Closed-form bounds for a C₁₄H₁₄ non-Kekulé diradical with one hexagon in the Hubbard model

The molecule is C₁₄H₁₄, with the SMILES [CH2]C([CH2])=CC1=CC=CC(=C)C1=CC=C. Its 14 carbons, numbered in that order, have one π orbital each, and the 14 bonds are 1–2–3, 4–5–…–10, 11–12–13–14, 2–4, 5–11 and 9–11. The Hamiltonian is H = −t Σ hᵢⱼ + U Σ nᵢ↑nᵢ↓, where hᵢⱼ = Σσ (c†ᵢσ cⱼσ + h.c.) hops along a bond. Here t = 1 and U = 3, so energies are in units of t.

We bracket E₀, the lowest energy of this finite lattice model with 14 π electrons, from the bond graph and its spectrum. Working figures are rounded, while bounds come from interval arithmetic.

Bounds are rounded outwards (lower ones down, upper ones up), and working figures to the nearest. Gaps and percentages come from the printed bounds, and a percentage after “at least” is rounded down.

The graph is bipartite, with the eight atoms 1, 3, 4, 6, 8, 10, 11 and 13 on one sublattice and six on the other, so by Lieb's theorem the ground state has spin 1. Its adjacency matrix A has two zero eigenvalues, and the others are ±x, where y = x² solves y⁶ − 14y⁵ + 73y⁴ − 179y³ + 210y² − 101y + 9 = 0. So x = 2.32968, 1.81172, 1.54895, 1.28690, 1.05905 and 0.33670. Dropping the repulsion gives E₀ ≥ −2Σx ≥ −16.746.

Langer and Mattis's bound splits H − 10.5 by spin, into two copies of Tσ + 0.75Σsᵢ(nᵢσ − ½), where Tσ is one spin's hopping and sᵢ = 2nᵢ,−σ − 1 = ±1 is conserved. With s the diagonal matrix of those signs, each is at least −½tr√(A² + 0.5625 − 0.75(As + sA)). Changing sign on one sublattice reverses only the last term, so by concavity it can be dropped:
E₀ ≥ 10.5 − tr√(A² + 0.5625) ≈ 10.5 − 2(2.4474 + 1.9608 + 1.7210 + 1.4895 + 1.2977 + 0.8221) − 2×0.75 = −10.4770, and the certified bound is E₀ ≥ −10.478.

Counting closed walks avoids the eigenvalues. From tr A² = 28, Jensen's inequality gives E₀ ≥ 10.5 − 14√(2 + 0.5625) ≥ −11.911. The graph has 14 bonds, 18 two-bond paths, 21 three-bond paths, four three-armed stars and one 6-cycle, so tr A⁴ = 2×14 + 4×18 = 100 and tr A⁶ = 2×14 + 12×18 + 6×21 + 12×4 + 12×1 = 430. The Gauss rule with these moments of y = x² has nodes at the roots of 154y² − 805y + 510, 0.7376 and 4.4896, with weights 9.2897 and 4.7103. It can only overestimate √(y + 0.5625), whose fourth derivative is negative, so E₀ ≥ −10.680, which recovers 86% of the 1.433 that Jensen lost.

For upper bounds, let the two spins fill the negative levels of −A with opposite staggered potentials ±Δ. At Δ = 1, with ω = √(x² + Δ²), each eigenvalue ±x contributes −x²/ω to the hopping energy and Δ/ω to the total staggered moment.

x | eigenvalues | ω | x²/ω | Δ/ω
2.32968 | 2 | 2.5352 | 2.1408 | 0.3944
1.81172 | 2 | 2.0694 | 1.5861 | 0.4832
1.54895 | 2 | 1.8437 | 1.3013 | 0.5424
1.28690 | 2 | 1.6298 | 1.0161 | 0.6136
1.05905 | 2 | 1.4566 | 0.7700 | 0.6865
0.33670 | 2 | 1.0552 | 0.1074 | 0.9477
0.00000 | 2 | 1.0000 | 0.0000 | 1.0000

The hopping energy is −13.8434, and the moment per atom is m = 0.66683. Each atom's double occupancy is (1 − mᵢ²)/4, and uneven moments only lower the total, so this spin-density wave's repulsion is at most 10.5(1 − m²) ≈ 5.8310, and E₀ ≤ −8.012. A self-consistent unrestricted determinant reaches −8.139, with |n↑ − n↓| = 0.83 (1, 3), 0.81 (10), 0.78 (14), 0.68 (4), 0.64 (12), 0.62 (8), 0.61 (6), 0.60 (13), 0.58 (7), 0.52 (11), 0.50 (2, 5) and 0.49 (9) on the atoms in brackets.

A product of singlets puts the six-electron ground state on the hexagon {5, 6, 7, 8, 9, 11} (at most −4.4333) and the two-electron one on 2–4 and 13–14 (1.5 − √6.25 = −1.0000 each), and leaves one electron on each of atoms 1, 3, 10 and 12. The other six bonds average to zero, so E₀ ≤ −6.433.

With the unrestricted determinant, −10.478 ≤ E₀ ≤ −8.139, a gap of 29% of that state's binding energy from separate atoms. A matrix-product state of bond dimension 200 reaches −9.275, so at least 48% of that gap is on the upper side. The ground state is also a trial state at any other U′, with energy E₀ + (U′ − 3)D, where D = Σ⟨nᵢ↑nᵢ↓⟩. Langer and Mattis's bound is −14.119 at U′ = 1 and −6.540 at U′ = 7, so (−6.540 + 9.275)/4 ≤ D ≤ (−9.275 + 14.119)/2. The mean double occupancy D/14 therefore lies between 0.048 and 0.173.